Testing twelve moments of four fermion modes

The c are fermion operators, and n = c†c. Does any state have these means?
  (a) ⟨n₁⟩ = 0.6, ⟨n₂⟩ = 0.5, ⟨n₄⟩ = 0.8, ⟨n₁n₂⟩ = 0.1, ⟨n₁n₃⟩ = 0.1, ⟨n₁n₄⟩ = 0.4, ⟨n₂n₃⟩ = 0, ⟨n₃n₄⟩ = 0, ⟨n₂c†₁c₄⟩ = −0.2, ⟨n₃c†₁c₂⟩ = 0, ⟨n₄c†₂c₃⟩ = 0, ⟨c†₁c†₂c₄c₃⟩ = 0.2
  (b) ⟨n₁⟩ = 0.7, ⟨n₂⟩ = 0.54, ⟨n₄⟩ = 0.46, ⟨n₁n₂⟩ = 0.04, ⟨n₁n₃⟩ = 0.36, ⟨n₁n₄⟩ = 0.3, ⟨n₂n₃⟩ = 0.04, ⟨n₃n₄⟩ = 0.4, ⟨n₂c†₁c₄⟩ = −0.42, ⟨n₃c†₁c₂⟩ = 0.08, ⟨n₄c†₂c₃⟩ = −0.2, ⟨c†₁c†₂c₄c₃⟩ = 0.1
  (c) ⟨n₁⟩ = 0.55, ⟨n₂⟩ = 0.8, ⟨n₄⟩ = 0.25, ⟨n₁n₂⟩ = 0.45, ⟨n₁n₃⟩ = 0.35, ⟨n₁n₄⟩ = 0.05, ⟨n₂n₃⟩ = 0.55, ⟨n₃n₄⟩ = 0.2, ⟨n₂c†₁c₄⟩ = −0.4, ⟨n₃c†₁c₂⟩ = 0.25, ⟨n₄c†₂c₃⟩ = 0, ⟨c†₁c†₂c₄c₃⟩ = 0.2
  (d) ⟨n₁⟩ = 0.9, ⟨n₂⟩ = 0.1, ⟨n₄⟩ = 1, ⟨n₁n₂⟩ = 0.05, ⟨n₁n₃⟩ = 0.05, ⟨n₁n₄⟩ = 0.7, ⟨n₂n₃⟩ = 0, ⟨n₃n₄⟩ = 0.05, ⟨n₂c†₁c₄⟩ = 0.05, ⟨n₃c†₁c₂⟩ = 0, ⟨n₄c†₂c₃⟩ = −0.25, ⟨c†₁c†₂c₄c₃⟩ = −0.25

(a) For A = x₁·c†₁c₄c₃ + x₂·c†₂c₃c₁ + x₃·n₂c₃ + x₄·n₄c₂ with real x, every state has ⟨A†A + AA†⟩ = xᵀMx ≥ 0 (the T2 condition). Here Mᵢⱼ is the real part of ⟨Oᵢ†Oⱼ + OⱼOᵢ†⟩, for the operators O in A. The given means are real, so the adjoint of each operator has the same mean:
  M₁₁ = ⟨n₁⟩ − ⟨n₁n₃⟩ − ⟨n₁n₄⟩ + ⟨n₃n₄⟩; M₁₂ = 0; M₁₃ = ⟨n₂c†₁c₄⟩; M₁₄ = ⟨c†₁c†₂c₄c₃⟩
  M₂₂ = ⟨n₂⟩ − ⟨n₁n₂⟩ + ⟨n₁n₃⟩ − ⟨n₂n₃⟩; M₂₃ = −⟨n₃c†₁c₂⟩; M₂₄ = 0
  M₃₃ = ⟨n₂⟩; M₃₄ = −⟨n₄c†₂c₃⟩
  M₄₄ = ⟨n₄⟩
With the given numbers, M = [[0.1, 0, −0.2, 0.2], [0, 0.5, 0, 0], [−0.2, 0, 0.5, 0], [0.2, 0, 0, 0.8]]. No principal 2 × 2 minor is negative. Completing squares,
  10xᵀMx = 5x₂² + (1/2)(x₁ + 4x₄)² + (1/2)(x₁ − 4x₃)² − 3x₃².

The squared forms are independent, so a negative coefficient makes xᵀMx negative for some x, and no state has these means. For example, A = n₂c₃ − n₄c₂ + 3c†₁c₄c₃ demands 9⟨n₁⟩ + ⟨n₂⟩ + ⟨n₄⟩ − 9⟨n₁n₃⟩ − 9⟨n₁n₄⟩ + 9⟨n₃n₄⟩ + 6⟨n₂c†₁c₄⟩ + 2⟨n₄c†₂c₃⟩ − 6⟨c†₁c†₂c₄c₃⟩ ≥ 0, but 9·0.6 + 0.5 + 0.8 − 9·0.1 − 9·0.4 + 6·(−0.2) − 6·0.2 = −0.2.

(b) With the given numbers, M = [[0.44, 0, −0.42, 0.1], [0, 0.82, −0.08, 0], [−0.42, −0.08, 0.54, 0.2], [0.1, 0, 0.2, 0.46]]. Completing squares,
  50xᵀMx = (1/41)(41x₂ − 4x₃)² + (1/22)(22x₁ − 21x₃ + 5x₄)² + (13/814)(25x₃ + 37x₄)² − (5184/1517)x₃².

No state has these means: A = 2n₂c₃ − n₄c₂ + 2c†₁c₄c₃ demands 4⟨n₁⟩ + 4⟨n₂⟩ + ⟨n₄⟩ − 4⟨n₁n₃⟩ − 4⟨n₁n₄⟩ + 4⟨n₃n₄⟩ + 8⟨n₂c†₁c₄⟩ + 4⟨n₄c†₂c₃⟩ − 4⟨c†₁c†₂c₄c₃⟩ ≥ 0, but 4·0.7 + 4·0.54 + 0.46 − 4·0.36 − 4·0.3 + 4·0.4 + 8·(−0.42) + 4·(−0.2) − 4·0.1 = −0.18.

(c) With the given numbers, M = [[0.35, 0, −0.4, 0.2], [0, 0.15, −0.25, 0], [−0.4, −0.25, 0.8, 0], [0.2, 0, 0, 0.25]]. Completing squares,
  20xᵀMx = (1/3)(3x₂ − 5x₃)² + (1/5)(4x₁ + 5x₄)² + (1/95)(19x₁ − 40x₃)² − (523/57)x₃².

No state has these means: A = n₂c₃ − n₄c₂ + c†₁c₄c₃ + c†₂c₃c₁ demands ⟨n₁⟩ + 2⟨n₂⟩ + ⟨n₄⟩ − ⟨n₁n₂⟩ − ⟨n₁n₄⟩ − ⟨n₂n₃⟩ + ⟨n₃n₄⟩ + 2⟨n₂c†₁c₄⟩ − 2⟨n₃c†₁c₂⟩ + 2⟨n₄c†₂c₃⟩ − 2⟨c†₁c†₂c₄c₃⟩ ≥ 0, but 0.55 + 2·0.8 + 0.25 − 0.45 − 0.05 − 0.55 + 0.2 + 2·(−0.4) − 2·0.25 − 2·0.2 = −0.15.

(d) With the given numbers, M = [[0.2, 0, 0.05, −0.25], [0, 0.1, 0, 0], [0.05, 0, 0.1, 0.25], [−0.25, 0, 0.25, 1]]. Completing squares,
  20xᵀMx = 2x₂² + (1/2)(x₁ + 2x₃ + 5x₄)² + (15/2)(−x₁ + x₄)² − 4x₁².

No state has these means: A = −2n₂c₃ + n₄c₂ + c†₁c₄c₃ demands ⟨n₁⟩ + 4⟨n₂⟩ + ⟨n₄⟩ − ⟨n₁n₃⟩ − ⟨n₁n₄⟩ + ⟨n₃n₄⟩ − 4⟨n₂c†₁c₄⟩ + 4⟨n₄c†₂c₃⟩ + 2⟨c†₁c†₂c₄c₃⟩ ≥ 0, but 0.9 + 4·0.1 + 1 − 0.05 − 0.7 + 0.05 − 4·0.05 + 4·(−0.25) + 2·(−0.25) = −0.1.